How much do the electrons of Zr¹⁴⁺ repel?

Zr¹⁴⁺ (iron-like zirconium) has 26 electrons and a fixed nucleus, with H = Σᵢ(−½∇ᵢ² − 40/rᵢ) + W (continuum, nonrelativistic, atomic units), where W sums 1/rᵢⱼ over 325 pairs. Bound ⟨W⟩ and ⟨Σ1/rᵢ⟩ in an exact ground state, of energy E.

Bounds are rounded outwards (lower ones down, upper ones up). The gap and percentages come from the printed numbers.

The Hartree–Fock determinant [Ar] 3d⁸ ³F gives E ≤ −3459.8. So for any number t, a lower bound L on H + tW gives, in the ground state, t⟨W⟩ ≥ L − E ≥ L + 3459.8. Smearing the 26 electrons to Gaussians of width s lowers their repulsion, and their difference from a screening charge (charges q shaped like exp(−r²/a²)) has a positive Coulomb energy. Dropping that square gives Onsager's inequality W ≥ Σᵢu(rᵢ) − D, with u(r) = maxₛ[Σq erf(r/√(a² + s²))/r − 1/(√(2π)s)] and D = ΣΣqq′/√(π(a² + a′²)). That leaves independent electrons, whose lowest levels we add up. At t = 0, (q, a) = (1.7, 0.037), (5.7, 0.11), (8.4, 0.27), (10.2, 0.46) gives D ≤ 1044.50 (the unrounded sum of self-energies near 31.2, 118, 104, 90.2 and cross terms near 94.2, 59.1, 42.4, 185, 139, 181). At a few radii, with one term for each Gaussian and the smeared electron's self-energy last, adding the terms as rounded:

r | best s | u(r) | screened charge 40 − ru
0.02 | 0.026 | 40 + 56 + 35 + 25 − 15 = 141 | 37.2
0.05 | 0.035 | 28.4 + 52.4 + 34.4 + 24.9 − 11.4 = 128.7 | 33.6
0.1 | 0.051 | 16.6 + 43.1 + 33.0 + 24.5 − 7.8 = 109.4 | 29.1
0.2 | 0.084 | 8.5 + 27.3 + 28.7 + 23.2 − 4.7 = 83.0 | 23.4
0.5 | 0.18 | 3.40 + 11.39 + 16.31 + 17.29 − 2.22 = 46.17 | 16.9
1 | 0.42 | 1.70 + 5.69 + 8.36 + 9.96 − 0.95 = 24.76 | 15.2

Lower bounds on the filled levels of −½∇² − 40/r + u are 1s² −666.49, 2s² −104.84, 2p⁶ −98.21, 3s² −28.17, 3p⁶ −25.54, 3d⁸ −20.63, so E ≥ −2506.54 − 1044.50 ≥ −3551.1. That gap, 91.3 or 2.6% of the upper bound's size, gets divided by t, so t can't be small, while a large t distorts the atom.

The ground state's kinetic energy is |E| (virial theorem), so rescaling it gives the sharper 2|E| − t⟨W⟩ ≤ 2√(|E||L|). As |E| − √(|E||L|) grows with |E| here, 3459.8 may stand for |E|. The table shows both versions.

t | L | ⟨W⟩, plain | ⟨W⟩, rescaled
−1 | −4622.3 | ≤ 1163 | ≤ 1079
−0.95 | −4561.9 | ≤ 1161 | ≤ 1081
−0.7 | −4270.3 | ≤ 1158 | ≤ 1097
−0.5 | −4049.8 | ≤ 1180 | ≤ 1134
−0.3 | −3841.2 | ≤ 1272 | ≤ 1239
−0.15 | −3692.7 | ≤ 1553 | ≤ 1528
0.15 | −3416.8 | ≥ 286 | ≥ 287
0.3 | −3290.2 | ≥ 565 | ≥ 572
0.5 | −3134.0 | ≥ 651 | ≥ 667
0.7 | −2997.4 | ≥ 660 | ≥ 684
1 | −2838.0 | ≥ 621 | ≥ 652
1.5 | −2638.5 | ≥ 547 | ≥ 584

At t = −1, the repulsion is gone, and L = −40²(2/2 + 8/8 + 16/18). Hence ⟨W⟩ ≤ 2(3459.8 − √(3459.8 × 4622.3))/(−1) ≤ 1079.

At t = 0.7, with u and D multiplied by 1.7, (q, a) = (2, 0.042), (6.7, 0.13), (11.6, 0.46), (4.4, 1.4) gives 1.7D ≤ 1221.64 (the unrounded sum of self-energies near 64.6, 234, 198, 9.38 and cross terms near 188, 96.3, 12.1, 312, 40.2, 66.4) and, per electron, the lower bounds 1s² −612.39, 2s² −70.38, 2p⁶ −61.00, 3s² −7.49, 3p⁶ −4.70, 3d⁸ −0.12, so H + tW ≥ −1775.68 − 1221.64 ≥ −2997.4. Hence ⟨W⟩ ≥ 2(3459.8 − √(3459.8 × 2997.4))/0.7 ≥ 684.

So 684 ≤ ⟨W⟩ ≤ 1079, around the determinant's 986. The width is 40% of that value and 4.3 times the energy gap, and rescaling removed 21% of the plain interval. The virial theorem also gives 40⟨Σ1/rᵢ⟩ = ⟨W⟩ + 2|E|, so ⟨Σ1/rᵢ⟩ is between (684 + 6919.6)/40 ≥ 190.0 and (1079 + 7102.2)/40 ≤ 204.6. The determinant has 2 × 39.50 + 2 × 8.90 + 6 × 8.87 + 2 × 3.14 + 6 × 3.04 + 8 × 2.89 ≈ 197.7, subshell by subshell. The ratio of repulsion to nuclear attraction, ⟨W⟩/(⟨W⟩ + 2|E|), lies between 0.087 and 0.135.